An electron and a repulsive charge in a disc with a magnetic field and a Neumann wall: local-energy bounds

In effective atomic units, H = ½(−i∇ + A)² + 1/r acts in the 2D continuum region r < 6, with ∂ψ/∂r = 0 at r = 6. The vector potential A_φ = 0.125r describes a uniform field B = 0.25. States go as e^(imφ). Bound E, the lowest level with m = −3, from both sides. Levels are counted within that sector.

Bounds, including intermediate ones, are rounded outwards (lower ones down, upper ones up). Gaps and shortfalls come from the printed numbers.

Here ½(m/r + A_φ)² = 4.5/r² − 0.375 + 0.0078125r². Since 1/r − 0.375 + 0.0078125r² ≥ 0, and the lowest level without it is at least 0.2451, E ≥ 0.2451.

Put r = 6x and write the radial function as r³ f(x). On 0 < x < 1,
  Hf = [−4x f″ − 28f′ + (48 − 108x + 81x³)f]/(288x).
The boundary condition is f′(1) = −3f(1). If f > 0 inside, E lies between the extremes of the local energy e = Hf/f (Barta). For e to stay finite, f needs f′(0) = (12/7)f(0) (the cusp).

For f = a₀ + a₁x + a₂x² that means 12a₀ − 7a₁ = 0 and 3a₀ + 4a₁ + 5a₂ = 0, so f = 35 + 60x − 69x². Then e = (1172 − 3264x + 3429x² + 1620x³ − 1863x⁴)/(3360 + 5760x − 6624x²), which is least near x = 0.43 and greatest at x = 1, so 0.101 ≤ E ≤ 547/1248.

Degree 5 allows:
  f = 7 + 12x − 12x² − 28x³ + 33x⁴ − 9x⁵,
  f′ = 12 − 24x − 84x² + 132x³ − 45x⁴,
  f″ = −24 − 168x + 396x² − 180x³,
  288x·Hf = 588x + 1152x² − 4761x³ + 7560x⁴ − 4968x⁵ − 1296x⁶ + 2673x⁷ − 729x⁸,
  e = (196 + 384x − 1587x² + 2520x³ − 1656x⁴ − 432x⁵ + 891x⁶ − 243x⁷)/(672 + 1152x − 1152x² − 2688x³ + 3168x⁴ − 864x⁵).
Expand both polynomials in x^j(1 − x)^(7 − j):
j | numerator | denominator | ratio
0 | 196 | 672 | 0.2917
1 | 1756 | 5856 | 0.2999
2 | 4833 | 19872 | 0.2432
3 | 7205 | 32352 | 0.2227
4 | 7094 | 27456 | 0.2584
5 | 3726 | 12384 | 0.3009
6 | 880 | 2880 | 0.3056
7 | 73 | 288 | 0.2535
The denominators are positive, so f has no other zero and e is a weighted mean of the ratios. Rows 3 and 6 prove 0.2227 ≤ E ≤ 0.3056. Subdivision sharpens that to 0.2511 ≤ E ≤ 0.2924, with e least near x = 0.43.

The next level in the sector is Δ ≈ 0.655 higher. Polynomials fitted to flatten e about a numerical solution's energy, checked exactly, give:
degree | lower | upper | gap/Δ | seconds
4 | 0.21 | 0.32 | 0.17 | 0.008
6 | 0.2706 | 0.2804 | 0.015 | 0.01
8 | 0.27541 | 0.27594 | 8.1e-4 | 0.02
10 | 0.275668 | 0.275688 | 3.1e-5 | 0.02
13 | 0.275678061 | 0.275678140 | 1.2e-7 | 0.02

At E ≈ 0.2757 the eigenfunction's series begins 1 + 1.71x − 1.64x² − 3.70x³ + 1.32x⁴ + 4.07x⁵, and f/7 begins 1 + 1.71x − 1.71x² − 4x³ + 4.71x⁴ − 1.29x⁵. The printed f of degree 5 has ⟨r⟩ ≈ 4.986, against 4.978 for the eigenfunction (both uncertified). Its bounds are 0.063 Δ apart, while its mean energy is only 7.5e-5 Δ above E (from unrounded values). The comparison bound falls short of the best upper bound by 0.047 Δ (potential's minimum).

The sector's lowest level of H + g/r is concave in g, with slope ⟨1/r⟩. Local-energy bounds put it above 0.296345 at g = 0.1, above 0.254960 at g = −0.1 and below 0.275679 at g = 0. The two chords give 0.20666 ≤ ⟨1/r⟩ ≤ 0.20719.